Completing the square for a well between two plateaus

(a) A particle on the line has H = −d²/dx² + V with V = −tanh⁴x + 20 tanh²x + 2 tanh x (ħ²/2m = 1). E₀ is its lowest energy. Bound E₀ from below by factorizing H, and from above by a trial state.
(b) As in (a), with V = −tanh⁴x + 36 tanh²x + 2 tanh x.

Bounds are rounded outwards (lower ones down, upper ones up). Gaps, and the percentages by which bounds miss, come from the rounded numbers as printed.

(a) Put t = tanh x ∈ (−1, 1), so that t′ = 1 − t² and V = −t⁴ + 20t² + 2t, which tends to 17 on the left and 21 on the right.

For real W(x), integrating ‖ψ′ + Wψ‖² by parts gives H = A†A + U, with A = d/dx + W and U = V + W′ − W². As A†A ≥ 0, E₀ ≥ inf U, and a number lies under U if the difference can be written with no negative term.

With W = at, U = −t⁴ + (−a² − a + 20)t² + 2t + a, and inf U is largest near a = 3.64. For W = 7t/2,
  W′ = 7/2 − 7t²/2 and W² = 49t²/4
  U = −t⁴ + 17t²/4 + 2t + 7/2
  U − 13/4 = −t⁴ + 17t²/4 + 2t + 1/4 = (t + 1/4)²[(t + 1)(3/2 − t) + 39/16] + t²/8 + 1/256 ≥ 0
so E₀ ≥ 13/4 = 3.25.

With W = bt + a, U = −t⁴ + (−b² − b + 20)t² + (2 − 2ab)t + b − a², and inf U is largest near a = 0.257 and b = 3.89. For W = 31t/8 + 1/4,
  W′ = 31/8 − 31t²/8 and W² = 961t²/64 + 31t/16 + 1/16
  U = −t⁴ + 71t²/64 + t/16 + 61/16
  U − 19/5 = −t⁴ + 71t²/64 + t/16 + 1/80 = (5/64)(t + 2/5)² + t²(t + 1)(1 − t) + t²/32 ≥ 0
so E₀ ≥ 19/5 = 3.8.

Upper bound. The mean energy of any trial state is at least E₀. Take ψ = φ = e^(−x/4) sech⁴x, so that ψ′/φ = −4t − 1/4. Averaging over the normalized φ², (n + 8)⟨tⁿ⁺¹⟩ = n⟨tⁿ⁻¹⟩ − (1/2)⟨tⁿ⟩, so ⟨t⟩ = −1/16, ⟨t²⟩ = 11/96 and ⟨t⁴⟩ = 271/8448. Then
  kinetic = ⟨16t² + 2t + 1/16⟩ = 11/6 − 1/8 + 1/16 = 85/48
  potential = ⟨−t⁴ + 20t² + 2t⟩ = −271/8448 + 55/24 − 1/8 = 6011/2816
and E₀ ≤ 85/48 + 6011/2816 = 32993/8448 < 3.90543.

So 3.80000 ≤ E₀ ≤ 3.90543, a gap of 2.7% of the zero-point energy (3.95). Numerically (uncertified) E₀ ≈ 3.904974. On the same scale the lower bounds 3.25000 and 3.80000 miss it by 17% and 2.7%, and the upper by 0.012%. In the numerical state, and for the last W, ⟨A†A⟩ makes up 1% of E₀ − 19/5 and ⟨U − 19/5⟩ the other 99%.

(b) Put t = tanh x ∈ (−1, 1), so that t′ = 1 − t² and V = −t⁴ + 36t² + 2t, which tends to 33 on the left and 37 on the right.

With W = at, U = −t⁴ + (−a² − a + 36)t² + 2t + a, and inf U is largest near a = 5.22. For W = 21t/4,
  W′ = 21/4 − 21t²/4 and W² = 441t²/16
  U = −t⁴ + 51t²/16 + 2t + 21/4
  U − 197/40 = −t⁴ + 51t²/16 + 2t + 13/40 = (t + 1/3)²[(t + 1)(5/3 − t) + 23/72] + (125/144)(t + 26/75)² ≥ 0
so E₀ ≥ 197/40 = 4.925.

With W = bt + a, U = −t⁴ + (−b² − b + 36)t² + (2 − 2ab)t + b − a², and inf U is largest near a = 0.184 and b = 5.44. For W = 163t/30 + 11/60,
  W′ = 163/30 − 163t²/30 and W² = 26569t²/900 + 1793t/900 + 121/3600
  U = −t⁴ + 941t²/900 + 7t/900 + 19439/3600
  U − 2699/500 = −t⁴ + 941t²/900 + 7t/900 + 31/18000 = (49/5580)(t + 31/70)² + t²(t + 1)(1 − t) + 57t²/1550 ≥ 0
so E₀ ≥ 2699/500 = 5.398.

Upper bound. Take ψ = φ = e^(−x/6) (sech x)^(11/2), so that ψ′/φ = −11t/2 − 1/6. Averaging over the normalized φ², (n + 11)⟨tⁿ⁺¹⟩ = n⟨tⁿ⁻¹⟩ − (1/3)⟨tⁿ⟩, so ⟨t⟩ = −1/33, ⟨t²⟩ = 25/297 and ⟨t⁴⟩ = 4427/243243. Then
  kinetic = ⟨121t²/4 + 11t/6 + 1/36⟩ = 275/108 − 1/18 + 1/36 = 68/27
  potential = ⟨−t⁴ + 36t² + 2t⟩ = −4427/243243 + 100/33 − 2/33 = 717931/243243
and E₀ ≤ 68/27 + 717931/243243 < 5.47002.

So 5.39800 ≤ E₀ ≤ 5.47002, a gap of 1.3% of the zero-point energy (5.50). Numerically (uncertified) E₀ ≈ 5.469737. On the same scale the lower bounds 4.92500 and 5.39800 miss it by 9.9% and 1.3%, and the upper by 0.0051%. In the numerical state, and for the last W, ⟨A†A⟩ makes up under 1% of E₀ − 2699/500 and ⟨U − 2699/500⟩ the rest.